Grand potential of free fermions on a two-dimensional net with coordination 3, 4 and 5 at T = 1/2

The infinite net has sites A to E in each cell (r₁,r₂). The bonds are A–C, A–C(0,−1), A–D, A–D(0,−1), B–B(0,1), B–C(−1,0), B–E, B–E(0,−1), C–C(0,1), D–E and their translates, where a bare letter means cell 0. Spinless fermions hop with the one-particle matrix h, whose elements are −1 on every bond, with site energies 1 measured from the chemical potential. With Boltzmann's constant 1, bound W = 1/2 − T ln 2 − Ω, where Ω is the grand potential per site.

Bounds are rounded outwards (lower ones down, upper ones up), and the gaps between them come from the printed numbers.

Over h's eigenvalues ε, Ω = ⟨ε⟩/2 − T⟨ln 2cosh(ε/2T)⟩. So W is the mean of g(x) = (1/2) ln cosh(√x) over the spectrum of x = h². As a sum of T ln(1 + x/ν²) over Matsubara frequencies ν, g has derivatives of alternating sign. The absolute entries of h map the site weights (4, 5, 6, 3, 3) to (22, 27, 31, 14, 16), at most 11/2 times as much, so x ≤ 121/4.

Summing the squares in a row of hᵏ gives the diagonal of h²ᵏ.
At A, h²: 5×1² = 5; h⁴: 5² + 4×2² + 8×1² = 49; h⁶: 11² + 2×10² + 2×9² + 2×4² + 2×3² + 6×2² + 10×1² = 567.
At B, h²: 6×1² = 6; h⁴: 6² + 3×2² + 12×1² = 60; h⁶: 14² + 12² + 2×10² + 2×7² + 2×4² + 2×3² + 6×2² + 16×1² = 728.
At C, h²: 6×1² = 6; h⁴: 6² + 4×2² + 12×1² = 64; h⁶: 14² + 12² + 2×10² + 2×9² + 3×4² + 2×3² + 3×2² + 16×1² = 796.
At D, h²: 4×1² = 4; h⁴: 4² + 4×2² + 6×1² = 38; h⁶: 3×10² + 8² + 4² + 2×3² + 7×2² + 10×1² = 436.
At E, h²: 4×1² = 4; h⁴: 4² + 2² + 10×1² = 30; h⁶: 2×8² + 2×7² + 2×3² + 6×2² + 14×1² = 282.

For k = 0, 1, …, the moments mₖ = ⟨xᵏ⟩ begin 1, 5, 241/5, 2809/5, 35729/5, 95179, 6517201/5, 90967419/5. The means of (121/4 − x)xᵏ begin 101/4, 2061/20, 3585/4, 196973/20, 2419629/20, 31514491/20.

A Gauss, Radau or Lobatto rule replaces the spectrum by a few weighted nodes with the same moments up to order K, fixing none, one or both ends of x's range as nodes. The others are the roots of a polynomial that is orthogonal under the weight which vanishes at those ends. The rule integrates a Hermite interpolant of g, whose remainder has one sign, so rules with a node at 0 give lower bounds and the others upper bounds.
K = 1: Lobatto gives (101/121) g(0) + (20/121) g(121/4), so W ≥ 0.397.
   Gauss gives g(5), so W ≤ 0.778.
K = 2: Radau gives (116/241) g(0) + (125/241) g(241/25), so W ≥ 0.625.
   Radau gives 0.96489 g(2061/505) + 0.035111 g(121/4) ≈ 0.64864 + 0.08439, so W ≤ 0.734.
K = 3: Lobatto gives 0.44302 g(0) + 0.54975 g(5975/687) + 0.0072301 g(121/4) ≈ 0 + 0.621 + 0.017, so W ≥ 0.638.
   Gauss, from the roots of 145x² − 2005x + 3036, gives 0.6846 g(1.731) + 0.31537 g(12.097) ≈ 0.2369 + 0.4393, so W ≤ 0.677.
K = 4: Radau, from the roots of 759x² − 13516x + 45013, gives 0.3114 g(0) + 0.4709 g(4.435) + 0.21774 g(13.373) ≈ 0 + 0.3361 + 0.3227, so W ≥ 0.658.
   Radau, from the roots of 1201101x² − 15631985x + 21163932, gives 0.6542 g(1.535) + 0.3444 g(11.48) + 0.001386 g(121/4) ≈ 0.2049 + 0.4643 + 0.0033, so W ≤ 0.673.
K = 5: Lobatto, from the roots of x² − 17.2004x + 54.0245, gives 0.2985 g(0) + 0.46679 g(4.1349) + 0.23447 g(13.066) + 0.0002108 g(121/4) ≈ 0 + 0.31678 + 0.34259 + 0.00051, so W ≥ 0.6598.
   Gauss, from the roots of 20024x³ − 421161x² + 2080533x − 1352188, gives 0.4798 g(0.7637) + 0.3446 g(6.355) + 0.17564 g(13.914) ≈ 0.0819 + 0.3160 + 0.2668, so W ≤ 0.6647.

Gaps are relative to the last row's midpoint, W ≈ 0.663, and some odd K are skipped.
K | W ≥ | W ≤ | gap/W
6 | 0.6619 | 0.6641 | 0.33%
7 | 0.66217 | 0.66305 | 0.13%
8 | 0.66261 | 0.66298 | 0.056%
10 | 0.662722 | 0.662785 | 0.0095%
12 | 0.662739 | 0.662751 | 0.0018%
14 | 0.6627424 | 0.6627446 | 0.00033%
16 | 0.66274302 | 0.66274342 | 6.0×10⁻⁵%
These rules and 20 exact moments took 0.2 s. The high-temperature series begins 5/4 − 241/120 + 2809/450 − 607393/25200 ≈ −18.62, with growing terms. At K = 8, knowing only x ≤ 121/2 gives W ≤ 0.66301, and having no ceiling W ≤ 0.66305, which multiply the gap by 1.1 and 1.2.

Now reverse the hopping's sign on the B–E(0,−1) bonds.
At A, h²: 5×1² = 5; h⁴: 5² + 4×2² + 8×1² = 49; h⁶: 11² + 2×10² + 2×9² + 2×4² + 2×3² + 4×2² + 10×1² = 559.
At B, h²: 6×1² = 6; h⁴: 6² + 4×3² + 3×2² + 8×1² = 92; h⁶: 20² + 2×16² + 14² + 2×13² + 2×6² + 4×5² + 2×4² + 2×3² + 3×2² + 12×1² = 1692.
At C, h²: 6×1² = 6; h⁴: 6² + 4×2² + 12×1² = 64; h⁶: 14² + 12² + 2×10² + 2×9² + 2×6² + 2×5² + 4² + 2×3² + 3×2² + 14×1² = 884.
At D, h²: 4×1² = 4; h⁴: 4² + 4×2² + 6×1² = 38; h⁶: 3×10² + 8² + 3×4² + 2×3² + 3×2² + 10×1² = 452.
At E, h²: 4×1² = 4; h⁴: 4² + 2×3² + 2² + 8×1² = 46; h⁶: 2×13² + 12² + 8² + 6×5² + 2×3² + 3×2² + 8×1² = 734.
The moments become 1, 5, 289/5, 4321/5, 73361/5, 269363, …, first differing at m₂. With the same K for both models, it takes K = 4 to prove that this raises Ω, by W ≤ 0.650 against the old bound, W ≥ 0.658.